A wire network of six cells at flux 1/6 per square

1 1 2 3 4
1 1 5 5 5
6 5 5 5 5

Equal digits mark the unit squares of one cell, and thin wires follow the cells' outlines. With f = 1/6 flux quanta per square, bound the lowest eigenvalue λ of (−i d/ds − a)², where a is the vector potential along a wire and junctions are Kirchhoff. In a superconductor, λ sets the Little–Parks shift of Tc.

Bounds are rounded outwards (lower ones down, upper ones up). Percentages come from the printed bounds.

From the picture's lower left corner, the junctions are at A(2, 3), B(3, 3), C(4, 3), D(2, 2), E(3, 2), F(4, 2), G(5, 2), H(0, 1), I(1, 1), J(1, 0). A ring of length P whose flux is δ from an integer costs at least (2πδ/P)². Share out each wire's kinetic energy among rings:

cells enclosed | wires | P | flux | level | share | share×level ≥
1 | AD AH DI HI | 8 | 2/3 | π²/144 | 2/5 | 0.0274
2 | AB AD BE DE | 4 | 1/6 | π²/144 | 1/5 | 0.0137
3 | BC BE CF EF | 4 | 1/6 | π²/144 | 1/10 | 0.0068
4 | CF CG FG | 4 | 1/6 | π²/144 | 1/5 | 0.0137
6 | HI HJ IJ | 4 | 1/6 | π²/144 | 3/10 | 0.0205
2, 3 | AB AD BC CF DE EF | 6 | 1/3 | π²/81 | 1/10 | 0.0121
3, 4 | BC BE CG EF FG | 6 | 1/3 | π²/81 | 1/10 | 0.0121
2, 3, 5 | AB AD BC CF DI FG GJ IJ | 14 | 3/2 | π²/196 | 1/5 | 0.0100
2, 5, 6 | AB AD BE DI EF FG GJ HI HJ | 16 | 3/2 | π²/256 | 1/10 | 0.0038
3, 4, 5 | BC BE CG DE DI GJ IJ | 14 | 3/2 | π²/196 | 1/5 | 0.0100
4, 5, 6 | CF CG DE DI EF GJ HI HJ | 16 | 3/2 | π²/256 | 1/10 | 0.0038
1, 2, 4, 5, 6 | AB AH BE CF CG EF GJ HJ | 18 | 7/3 | π²/729 | 1/10 | 0.0013
1, 2, 3, 4, 5, 6 | AB AH BC CG GJ HJ | 16 | 5/2 | π²/256 | 3/10 | 0.0115

No wire's shares may exceed 1 in all, and each wire collects share×level from every ring through it. The phase θ is for later.

wire | cells beside it | ℓ | θ = 2πf∫x dy | share used | cost per probability
AB | 2 | 1 | 0 | 1 | 0.0137 + 0.0121 + 0.0100 + 0.0038 + 0.0013 + 0.0115 = 0.0524
AD | 1, 2 | 1 | −2π/3 | 1 | 0.0274 + 0.0137 + 0.0121 + 0.0100 + 0.0038 = 0.0670
AH | 1 | 4 | 0 | 4/5 | 0.0274 + 0.0013 + 0.0115 = 0.0402
BC | 3 | 1 | 0 | 1 | 0.0068 + 0.0121 + 0.0121 + 0.0100 + 0.0100 + 0.0115 = 0.0625
BE | 2, 3 | 1 | −π | 4/5 | 0.0137 + 0.0068 + 0.0121 + 0.0038 + 0.0100 + 0.0013 = 0.0477
CF | 3, 4 | 1 | −4π/3 | 4/5 | 0.0068 + 0.0137 + 0.0121 + 0.0100 + 0.0038 + 0.0013 = 0.0477
CG | 4 | 2 | −5π/3 | 1 | 0.0137 + 0.0121 + 0.0100 + 0.0038 + 0.0013 + 0.0115 = 0.0524
DE | 2, 5 | 1 | 0 | 3/5 | 0.0137 + 0.0121 + 0.0100 + 0.0038 = 0.0396
DI | 1, 5 | 2 | −2π/3 | 1 | 0.0274 + 0.0100 + 0.0038 + 0.0100 + 0.0038 = 0.0550
EF | 3, 5 | 1 | 0 | 3/5 | 0.0068 + 0.0121 + 0.0121 + 0.0038 + 0.0038 + 0.0013 = 0.0399
FG | 4, 5 | 1 | 0 | 3/5 | 0.0137 + 0.0121 + 0.0100 + 0.0038 = 0.0396
GJ | 5 | 6 | −10π/3 | 1 | 0.0100 + 0.0038 + 0.0100 + 0.0038 + 0.0013 + 0.0115 = 0.0404
HI | 1, 6 | 1 | 0 | 9/10 | 0.0274 + 0.0205 + 0.0038 + 0.0038 = 0.0555
HJ | 6 | 2 | 0 | 9/10 | 0.0205 + 0.0038 + 0.0038 + 0.0013 + 0.0115 = 0.0409
IJ | 5, 6 | 1 | −π/3 | 7/10 | 0.0205 + 0.0100 + 0.0100 = 0.0405

The cheapest wire bounds the whole, so λ ≥ 0.0396, set by DE and FG. From above, London's trial state has constant modulus. If its phase winds (1, 0, 0, 0, 1, 0) times around the cells, its loop currents 2πj obey Kirchhoff's equations, with lengths as resistances and winding − flux as the source:

8j₁ − j₂ − 2j₅ − j₆ = 1 − 2/3
−j₁ + 4j₂ − j₃ − j₅ = −1/6
−j₂ + 4j₃ − j₄ − j₅ = −1/6
−j₃ + 4j₄ − j₅ = −1/6
−2j₁ − j₂ − j₃ − j₄ + 12j₅ − j₆ = 1 − 7/6
−j₁ − j₅ + 4j₆ = −1/6

Thus j ≈ (0.01960, −0.06598, −0.08408, −0.07088, −0.03278, −0.04496), and Σj×(right side) ≈ 0.05631. Times 4π², over the total length 26, this gives λ ≤ 0.08551. The windings (1, 0, 0, 0, 2, 0) give the next-lowest value, 0.1426.

Solving on each wire gives an exact count. The levels below k² number Σ⌊kℓ/π⌋ plus the negative pivots of the Hermitian matrix with diagonal Σ cot kℓ and off-diagonals −Σexp(iθ)/sin kℓ.

Here every kℓ is below π, so only the pivots count.

k | pivots, A to J | count
0.2711 | 7.72, 8.99, 7.30, 6.61, 6.16, 6.07, 1.68, 5.33, 5.23, 0.0025 | 0
0.2712 | 7.72, 8.98, 7.30, 6.61, 6.16, 6.06, 1.68, 5.32, 5.23, −0.00069 | 1

The count gives 0.073495 ≤ λ ≤ 0.073550. The rings reach 54% of that upper bound, and London's exceeds it by 16%.

The three methods at this and other fields:

flux f | rings' bound, best shares | λ | London's bound | windings
1/12 | 0.0214 | 0.0447 to 0.0448 | 0.0490 | (0, 0, 0, 0, 1, 0)
1/6 | 0.0420 | 0.073495 to 0.073550 | 0.0856 | (1, 0, 0, 0, 1, 0)
1/4 | 0.0390 | 0.0929 to 0.0930 | 0.141 | (1, 0, 0, 0, 2, 0)
1/3 | 0.0263 | 0.132 to 0.133 | 0.294 | (1, 0, 0, 0, 3, 0)
5/12 | 0.0267 | 0.136 to 0.137 | 0.264 | (2, 0, 1, 0, 3, 0)
1/2 | 0.0562 | 0.148 to 0.149 | 0.327 | (2, 0, 1, 0, 4, 0)